Exactly solvable pieces for the spin-3/2 Heisenberg model on the kagome lattice with fully connected hexagons, J = (−1, 1, 1/3)

Spins 3/2 sit on the infinite kagome lattice with fully connected hexagons. Its 2D cell has three sites (A1 to A3), and A2(0,−1) is A2 shifted by (0,−1) cells. Each cell's 15 bonds form three symmetry classes:
class 1, J₁ = −1: A1–A2, A1–A2(0,−1), A1–A3, A1–A3(1,−1), A2–A3, A2–A3(1,0) (making a connected net)
class 2, J₂ = 1: A1–A2(−1,0), A1–A2(1,−1), A1–A3(1,0), A1–A3(0,−1), A2–A3(0,1), A2–A3(1,−1) (second neighbours, making separate nets)
class 3, J₃ = 1/3: A1–A1(1,0), A2–A2(1,−1), A3–A3(0,1) (diameters of the hexagons, making chains)
H = Σ J Sᵢ·Sⱼ counts each bond once, with ħ = 1. Bound the ground-state energy per site, e.

Decimal bounds are rounded outwards (lower ones down, upper ones up). Gaps and percentages come from the printed numbers.

Let cₖ be the mean of ⟨S·S⟩ over class k. The classes have 2, 2 and 1 bonds per site, so e = −2c₁ + 2c₂ + (1/3)c₃. An operator inequality on a small piece, averaged over its symmetry copies, constrains c₁, c₂ and c₃ in any state. Minimizing e under such constraints gives a lower bound. A piece's sites are numbered as listed, and a sum of spins shares its letter with its quantum number.

Single bonds allow −15/4 ≤ c₁, c₂, c₃ ≤ 9/4, so e ≥ −53/4, with the optimum c = (9/4, −15/4, −15/4).

Stars.
(a) On the four-arm star {A1, A2(−1,0), A3(1,0), A3(0,−1), A2(1,−1)}, K = S₂+S₃+S₄+S₅ and T = S₁+K give S₁·K = (1/2)T(T+1) − (1/2)K(K+1) − 15/8, with minimum −21/2 at (K, T) = (6, 9/2) (next −9 at (5, 7/2), then −15/2 at (4, 5/2)). Its four bonds of class 2 give 4c₂ ≥ −21/2, which the last optimum's −15 violates.
(b) On the six-arm star {A1, A1(1,0), A1(−1,0), A2(−1,0), A3(1,0), A3(0,−1), A2(1,−1)}, K = S₂+…+S₇ and T = S₁+K give S₁·K = (1/2)T(T+1) − (1/2)K(K+1) − 15/8, with minimum −15 at (K, T) = (9, 15/2) (next −27/2 at (8, 13/2), then −12 at (7, 11/2)). Its bonds 1–4, 1–5, 1–6, 1–7 (class 2) and 1–2, 1–3 (class 3) give 4c₂ + 2c₃ ≥ −15, which the last optimum's −45/2 violates.
By c₁ ≤ 9/4, (a) and (b), e = 2(−c₁) + (1/3)(4c₂) + (1/6)(4c₂ + 2c₃) ≥ −9/2 − 7/2 − 5/2 = −21/2, now at c = (9/4, −21/8, −9/4).

Simplices.
(c) On the triangle {A1, A2(−1,0), A3(0,−1)}, T = S₁+S₂+S₃ gives S₁·S₂ + S₁·S₃ + S₂·S₃ = (1/2)T(T+1) − 45/8, with minimum −21/4 at T = 1/2 (next −15/4 at 3/2, then −5/4 at 5/2). Its three bonds of class 2 give 3c₂ ≥ −21/4, which the last optimum's −63/8 violates.
The new optimum also rests on a piece of an earlier kind.
(d) On the two-arm star {A1, A1(1,0), A1(−1,0)}, K = S₂+S₃ and T = S₁+K give S₁·K = (1/2)T(T+1) − (1/2)K(K+1) − 15/8, with minimum −6 at (K, T) = (3, 3/2) (next −9/2 at (2, 1/2), then −7/2 at (3, 5/2)). Its two bonds of class 3 give 2c₃ ≥ −6, which the last optimum's −9/2 satisfies.
By c₁ ≤ 9/4, (d) and (c), e = 2(−c₁) + (1/6)(2c₃) + (2/3)(3c₂) ≥ −9/2 − 1 − 7/2 = −9, now at c = (9/4, −7/4, −3).

Complete multipartite pieces gain nothing, as c = (9/4, −7/4, −3) still satisfies all 21 inequalities kept for these pieces, which aren't listed here.

Pieces with weighted inner bonds.
(e) On the triangle {A1, A2, A3(1,−1)}, K = S₂+S₃ and T = S₁+K give −4S₁·K + 3S₂·S₃ = −2T(T+1) + (7/2)K(K+1) − 15/4, with minimum −57/4 at (K, T) = (1, 5/2) and (2, 7/2) (next −45/4 at (0, 3/2) and (3, 9/2), then −17/4 at (1, 3/2)). Its bonds 1–2, 1–3 (class 1) and 2–3 (class 2), counted with their weights, give −8c₁ + 3c₂ ≥ −57/4, which the last optimum's −93/4 violates.
(f) On the bow tie {A1, A2(−1,0), A3(0,−1), A3(1,0), A2(1,−1)}, K = S₂+S₃, L = S₄+S₅, M = K+L and T = S₁+M give 4S₁·M + 3S₄·S₅ + 3S₂·S₃ = 2T(T+1) − 2M(M+1) + (3/2)L(L+1) + (3/2)K(K+1) − 30, with minimum −69/2 at (K, L, M, T) = (1, 1, 2, 1/2), (1, 2, 3, 3/2) and (2, 2, 4, 5/2) (next −63/2), up to swapping like groups of sites. Its six bonds of class 2, counted with their weights, give 22c₂ ≥ −69/2, which the last optimum's −77/2 violates.
(g) On the 7-site piece {A1, A1(1,0), A1(−1,0), A2(−1,0), A3(0,−1), A3(1,0), A2(1,−1)}, K = S₄+S₅, L = S₆+S₇, M = S₂+S₃+K+L and T = S₁+M give 4S₁·M + 3S₆·S₇ + 3S₄·S₅ = 2T(T+1) − 2M(M+1) + (3/2)L(L+1) + (3/2)K(K+1) − 30, with minimum −105/2 at (K, L, M, T) = (1, 1, 5, 7/2), (1, 2, 6, 9/2) and (2, 2, 7, 11/2) (next −99/2), up to swapping like groups of sites. Its bonds 1–4, 1–5, 1–6, 1–7, 4–5, 6–7 (class 2) and 1–2, 1–3 (class 3), counted with their weights, give 22c₂ + 8c₃ ≥ −105/2, which the last optimum's −125/2 violates.
By (e), (f) and (g), e = (1/4)(−8c₁ + 3c₂) + (1/66)(22c₂) + (1/24)(22c₂ + 8c₃) ≥ −57/16 − 23/44 − 35/16 = −69/11, now at c = (105/88, −69/44, −9/4).

Trial states give upper bounds.
Point the spins in a plane, with A1 at 0°, A2 at 0°, A3 at 0°, and turn them by 120° and 240° per cell along the two axes. Then c₁ = (9/8)cos 0° + (9/8)cos 120°, c₂ = (9/4)cos 120° and c₃ = (9/4)cos 120°, so e ≤ −15/4 = −3.75.
Put the whole cell up, reversing with each step along the second axis. Then 2 of 6, 4 of 6 and 2 of 3 bonds are antiparallel, so c = (3/4, −3/4, −3/4) and e ≤ −13/4 = −3.25.
On each antiparallel bond of class 2 or 3, with i up and j down, now apply exp(−2iθ SˣᵢSʸⱼ), and write s = sin θ, u = cos θ. These gates commute, and a partner of spin S shortens a site's mean spin by u^(2S). Summing 2S over a site's partners gives m = 6 (A1) and 15 (A2, A3). With g = uᵐ⁻¹, a gated bond's ⟨S·S⟩ is multiplied by gᵢgⱼ + s(gᵢ + gⱼ), and any other's by u^(2S) for each partner that its ends don't share:
  c₁ = (3/4)u¹⁵ + (3/4)u¹⁸ − (3/4)u²¹
  c₂ = (3/4)u¹⁵ − (3/4)u¹⁹ − (3/4)u²⁸ − (3/4)su⁵ − (9/4)su¹⁴
  c₃ = (3/4)u¹² − (3/2)u²⁸ − 3su¹⁴
At s = 0.09, c ≈ (0.7141, −0.9153, −0.8793) and e ≤ −3.5519.

Each row keeps the pieces above it, except in the last column. Gaps run from the exact fractions above to the −15/4 of the coplanar state, relative to its magnitude.
pieces added | inequalities kept for these pieces (the strongest for each left side) | e ≥ | gap | e ≥ from these and single bonds
single bonds | 6 | −13.2500 | 253% | −13.2500
stars | 21 | −10.5000 | 180% | −10.5000
simplices | 7 | −9.0000 | 140% | −9.2500
complete multipartite pieces | 21 | −9.0000 | 140% | −12.5000
pieces with weighted inner bonds | 1587 | −6.2728 | 67% | −6.2728
The last column also rests on:
  3c₁ + 4c₂ + 2c₃ ≥ −45/4, from equal weights on the triangular bipyramid {A1(1,0), A3(1,0), A2(1,−1), A1, A2}
  for simplices, e = 2(−c₁) + (1/3)c₃ + (2/3)(3c₂) ≥ −9/2 − 5/4 − 7/2 = −37/4
  for complete multipartite pieces, e = (5/2)(−c₁) + (4/3)c₂ + (1/6)(3c₁ + 4c₂ + 2c₃) ≥ −45/8 − 5 − 15/8 = −25/2
Of the inequalities kept in all rows together, 1628 aren't printed above, as no bound in the table needs them.

So −6.2728 ≤ e ≤ −3.7500. The coplanar state, with c = (9/16, −9/8, −9/8), leaves slack 51/8 in (e), 39/4 in (f) and 75/4 in (g). Multiplied by 1/4, 1/66 and 1/24, that is 63%, 6% and 31% of the gap of 111/44. With e ≤ −15/4, single bonds and the lettered inequalities force −0.069 ≤ c₁ ≤ 2.025; −1.569 ≤ c₂ ≤ 0.650; c₃ ≥ −3.000.

Varying J₃ alone needs no new inequality. The bound is then a broken line:
J₃ | optimal c | e ≥
0 to 5/11 | (105/88, −69/44, −9/4) | −243/44 − (9/4)J₃
5/11 to 2 | (57/44, −57/44, −3) | −57/11 − 3J₃